Is there a bond in the 6hφ state of an electron and the charges 2/3 and 1/3?

An electron in ℝ³ has H = −½Δ − 2/(3r_A) − 1/(3r_B) in atomic units, with A and B fixed R apart. In ξ = (r_A+r_B)/R and η = (r_B−r_A)/R, the level that becomes 6h in the united atom, 6hφ, has axial angular momentum m = 3, no node in ξ and 2 nodes in η. With its energy E(R), does W = E + 2/(9R) have a well, or dip under its limit at infinite R?

Bounds are rounded outwards (lower ones down, upper ones up), with the well's depth rounded down and distances after "good to" up. The percentage comes from the printed numbers.

4fφ, 5gφ and 6hφ never cross, so at large R they end at −1/72 (n = 4 on A), −2/225 (n = 5 on A) and −1/162 (n = 6 on A), 6hφ with parabolic numbers n₁ = 0, n₂ = 2. There W ≈ −1/162 − 1/(9R) − 9/R² + 297/(2R³) (uncertified), which attracts at long range through the charges 1/3 and −1/3 of the fragments.

With E = −2p²/R², 2r_Ar_B(H−E) is the sum of X = −∂(ξ²−1)∂ + 9/(ξ²−1) + p²(ξ²−1) − Rξ on ξ > 1 and Y = −∂(1−η²)∂ + 9/(1−η²) + p²(1−η²) − (1/3)Rη on |η| < 1. X's lowest eigenvalue α and Y's third β grow with p and cancel at the level, so 6hφ lies above a trial energy exactly when α + β > 0 there. On Laguerre and Legendre series, X and Y are diagonal plus a sum of squares. Dropping the squares beyond a cut gives exact floors under α and β, and zeroing the coefficients beyond it gives ceilings.
An uncertified scan of the curve suggests three distances, and their energies the trial value W = −0.0088, where p² = (1/9)R + 0.0044R²:
R = 40, p² ≈ 11.484: α ≥ −35.3 and β ≥ 37.6, so α + β ≥ 2.3.
R = 60, p² ≈ 22.507: α ≤ −46.1 and β ≤ 45.5, so α + β ≤ −0.6.
R = 80, p² ≈ 37.049: α ≥ −56.2 and β ≥ 56.5, so α + β ≥ 0.3.
So W is under −0.0088 at 60 but above it at 40 and 80, and has a minimum between. Shorter cuts at N Laguerre and L Legendre terms show how many that takes:
N | L | W(40) ≥ | W(60) ≤ | W(80) ≥ | well? | time
2 | 4 | −0.00995 | −0.00841 | −0.01503 | undecided | 8 ms
2 | 6 | −0.00848 | −0.00885 | −0.00958 | undecided | 8 ms
3 | 8 | −0.00801 | −0.00894 | −0.00883 | yes | 9 ms
3 | 10 | −0.00801 | −0.00894 | −0.00875 | yes | 9 ms

Closer triples narrow it. W(64) is at least 2.1×10⁻⁶ under W(62) and 6.3×10⁻⁶ under W(66). W(63.4) is at least 7.8×10⁻⁸ under W(63.2) and 1.0×10⁻⁸ under W(63.6). So a minimum lies within 0.2 of 63.4, where W ≤ −0.00896.

Here are more enclosures along 6hφ. The kinetic energy T, and W's slope, which the virial theorem gives as −(W+T)/R from unrounded values, are uncertified.
R | E | W + 1/162 | T | slope
38 | [−0.01361, −0.01360] | [−0.00159, −0.00157] | 0.0125 | −0.00012
51 | [−0.01311, −0.01310] | [−0.00258, −0.00256] | 0.0107 | −3.9×10⁻⁵
64 | [−0.01244, −0.01243] | [−0.00280, −0.00278] | 0.00889 | 1×10⁻⁶
79 | [−0.01158, −0.01157] | [−0.00260, −0.00258] | 0.00701 | 2.2×10⁻⁵
100 | [−0.01044, −0.01043] | [−0.00205, −0.00203] | 0.00549 | 2.7×10⁻⁵
160 | [−0.00859, −0.00858] | [−0.00103, −0.00101] | 0.00582 | 8.6×10⁻⁶
250 | [−0.00765, −0.00764] | [−0.00059, −0.00057] | 0.00604 | 2.8×10⁻⁶

To cover the gaps between these points, note that the product RE falls as R grows, with slope −T. So a floor under E at R keeps W ≥ −0.011 inwards as far as (RE + 2/9)/(−0.011):
E(250) ≥ −0.00765 gives RW ≥ −1.9125 + 2/9, good to 154.
E(154) ≥ −0.0087 gives RW ≥ −1.3398 + 2/9, good to 102.
E(102) ≥ −0.0104 gives RW ≥ −1.0608 + 2/9, good to 77.
E(77) ≥ −0.0117 gives RW ≥ −0.9009 + 2/9, good to 62.
E(62) ≥ −0.0126 gives RW ≥ −0.7812 + 2/9, good to 51.
E(51) ≥ −0.0132 gives RW ≥ −0.6732 + 2/9, good to 41.
E(41) ≥ −0.0136 gives RW ≥ −0.5576 + 2/9, good to 31.
E(31) ≥ −0.0138 gives RW ≥ −0.4278 + 2/9, good to 19.
E(19) ≥ −0.014 gives RW ≥ −0.266 + 2/9, good to 4.
E(4) ≥ −0.0139 gives RW ≥ −0.0556 + 2/9, good to 0.
That is 10 steps. W ≥ −0.0095 takes 19 steps (0.2 s). W ≥ −0.00903 takes 54 steps (0.4 s).

So the least W for R ≤ 250 is in [−0.00903, −0.00896], a gap of 2.5% of the depth 0.00278 that comes next. 6hφ is bound by at least 0.00278 hartree (0.075 eV) against −1/162. Multiplying both charges by t, at R/t, multiplies E by t² and the repulsion by t³, so it stays bound for t < 1 + 0.00278×63.4/(2/9), which is at least 1.79.